A moment hierarchy for spins 3/2 on an 11-site fragment of the triangular lattice

All 11 sites have spin s = 3/2. H = Σ J Sᵢ·Sⱼ over 16 bonds:
J = 1 on 1–2, 1–4, 1–5, 2–5, 3–4, 3–6, 4–5, 4–6, 6–7, 6–8, 7–8, 8–9, 8–10, 9–10, 9–11, 10–11
It has 4,194,304 states and 8 site symmetries. Enclose its ground-state energy E₀.

Bounds are rounded outwards (lower ones down, upper ones up). Gaps and percentages come from the printed bounds.

Luttinger–Tisza. As a matrix, J + diag(μ) ⪰ 0 for μ = 1 on {1,3,5,7,9,10}, 2 on {2,6,11} and 3 on {4,8}. Then H + ½Σ μSᵢ² is a sum of squares, and E₀ ≥ −½Σ μ s(s+1) = −½(6×1×3.75 + 3×2×3.75 + 2×3×3.75) ≥ −33.750. With s² instead, unentangled states have ⟨H⟩ ≥ −20.250.

Or split H into solvable pieces and their symmetry images, and add up the minima. S(A) sums the spins on the sites A:
  0.5 S(1,2,5)² ≥ 0.5×(1/2)×(3/2) = 0.375; likewise S(9,10,11)²
  0.5 S(3,4,6)² ≥ 0.5×(1/2)×(3/2) = 0.375; likewise S(6,7,8)²
  S₄·S(1,5) ≥ −(3/2)×(3 + 1) = −6; likewise S₈·S(9,10)
Subtract the squares' s(s+1) terms, 6×3.75 = 22.5. So E₀ ≥ 2×0.375 + 2×0.375 − 2×6 − 22.5 = −33. Luttinger–Tisza's optimum would make S₄·S(1,5) ≈ −7.5, below its minimum.

From above, couple spins of sizes a and b to c (a ⊗ b → c), step by step. In a coupled state Sᵢ acts as gᵢS(A) (projection theorem), with g = 1 at first. Joining A to B adds the energy K times the product S(A)·S(B), where K = Σ J gᵢgⱼ over the bonds between them:
  Align S(2,4) to 3: g = 1/2.
  Align S(8,11) to 3: g = 1/2.
  Align S(9,10) to 3: g = 1/2, inner bonds 1×2.25 = 2.25.
  S₁ with S₅, 3/2 ⊗ 3/2 → 2: product (6 − 3.75 − 3.75)/2 = −0.75, K = 1, energy −0.75; g scales by 1/2 and 1/2.
  S(1,5) with S(2,4), 2 ⊗ 3 → 1: product (2 − 6 − 12)/2 = −8, K = 4×1×(1/2)×(1/2) = 1, energy −8; g scales by (6 − 8)/2 = −1 and 2.
  S(1,2,4,5) with S₃, 1 ⊗ 3/2 → 1/2: product (0.75 − 2 − 3.75)/2 = −2.5, K = 1, energy −2.5; g scales by (2 − 2.5)/0.75 = −2/3 and 5/3.
  S(1…5) with S₆, 1/2 ⊗ 3/2 → 1: product (2 − 0.75 − 3.75)/2 = −1.25, K = 1×(5/3) + 1×(−2/3) = 1, energy −1.25; g scales by (0.75 − 1.25)/2 = −1/4 and 5/4.
  S(1…6) with S₇, 1 ⊗ 3/2 → 1/2: product (0.75 − 2 − 3.75)/2 = −2.5, K = 1×(5/4) = 1.25, energy −3.125; g scales by (2 − 2.5)/0.75 = −2/3 and 5/3.
  S(1…7) with S(9,10), 1/2 ⊗ 3 → 7/2: product (15.75 − 0.75 − 12)/2 = 1.5, K = 0, energy 0; g scales by (0.75 + 1.5)/15.75 = 1/7 and 6/7.
  S(1…7,9,10) with S(8,11), 7/2 ⊗ 3 → 1/2: product (0.75 − 15.75 − 12)/2 = −13.5, K = 1×(−5/42)×(1/2) + 1×(5/21)×(1/2) + 4×1×(3/7)×(1/2) = 11/12, energy −12.375.
So E₀ ≤ 2.25 − 0.75 − 8 − 2.5 − 1.25 − 3.125 − 12.375 = −25.75, with S = 1/2.

Matrix-product states of spin 3/2 keeping 10, 30 and 100 multiplets (1 s) certify E₀ ≤ −26.974, −26.983 and −26.983. From below, minimize ⟨H⟩ over moments that obey ⟨O†O⟩ ≥ 0 for O in a growing span of operators, and two commutator conditions that any ground state meets. Quadratics are Sᵢ·Sⱼ, Sᵢ×Sⱼ and the symmetric traceless tensors SᵢᵃSⱼᵇ (also with i = j). Gaps are relative to the best trial energy, −26.983:
  the identity and the 11 spins, which is Luttinger–Tisza with the best μ (21 moments, <0.1 s): E₀ ≥ −33.750, gap 25%
  + quadratics on the 16 bonds (161 moments, <0.1 s): E₀ ≥ −27.885, gap 3.3%
  + quadratics on 30 pairs within distance 2 (305 moments, 0.2 s): E₀ ≥ −27.697, gap 2.6%
  + quadratics on all 55 pairs (442 moments, 0.6 s): E₀ ≥ −27.631, gap 2.4%
  + ⟨[H, Sᵢ·Sⱼ×Sₖ]⟩ = 0 (442 moments, 0.6 s): E₀ ≥ −27.566, gap 2.2%
  + ⟨[O†, [H, O]]⟩ ≥ 0 (442 moments, 1 s): E₀ ≥ −27.509, gap 1.9%
  + Sᵢ(Sⱼ·Sₖ) and Sᵢ·Sⱼ×Sₖ on connected sites (1223 moments, 3 s): E₀ ≥ −27.260, gap 1.0%
So −2.4782 ≤ E₀/11 ≤ −2.4530. Entanglement gains at least −20.25 + 26.983 = 6.733, and the enclosure's width, 0.277, is 4.1% of that.

The quadratics gain 6.119 in reaching −27.631. That bound falls to −28.226 (10% of the gain lost) without Sᵢ·Sⱼ, falls to −31.756 (67% of the gain lost) without Sᵢ×Sⱼ and falls to −27.644 (under 1% of the gain lost) without the tensors.

Uncertified mean ⟨Sᵢ·Sⱼ⟩ in the last relaxation (trial state in brackets), for 32 of the 55 pairs:
  distance 1: −2.77 (−2.98) on 4 pairs like 1–2, −2.56 (−2.82) on 4 pairs like 1–4, 1.38 (2.25) on 2 pairs like 1–5, −1.46 (−1.25) on 2 pairs like 3–4, −2.33 (−2.52) on 2 pairs like 3–6, −0.55 (−0.38) on 2 pairs like 4–6
  distance 2: 0.92 (0.90) on 4 pairs like 1–3
  distance 3: −0.55 (−0.35) on 4 pairs like 1–7
  distance 4: −0.13 (0.02) on 4 pairs like 1–9
  distance 5: 0.11 (−0.01) on 4 pairs like 1–11
The pieces' gap of 22% arises as the trial state's unrounded correlations give 0.5 S(1,2,5)² ≈ 1.9 against 0.375, 0.5 S(3,4,6)² ≈ 1.5 against 0.375 and S₄·S(1,5) ≈ −5.64 against −6.

With ⟨H⟩ at most the trial energy, quadratics and commutators certify that in any ground state ⟨Sᵢ·Sⱼ⟩, averaged over the 2 pairs like 1–5, is in [−0.3, 2.25], which leaves its sign open. Likewise S(S+1) ≤ 10.6, so the total spin is at most 5/2.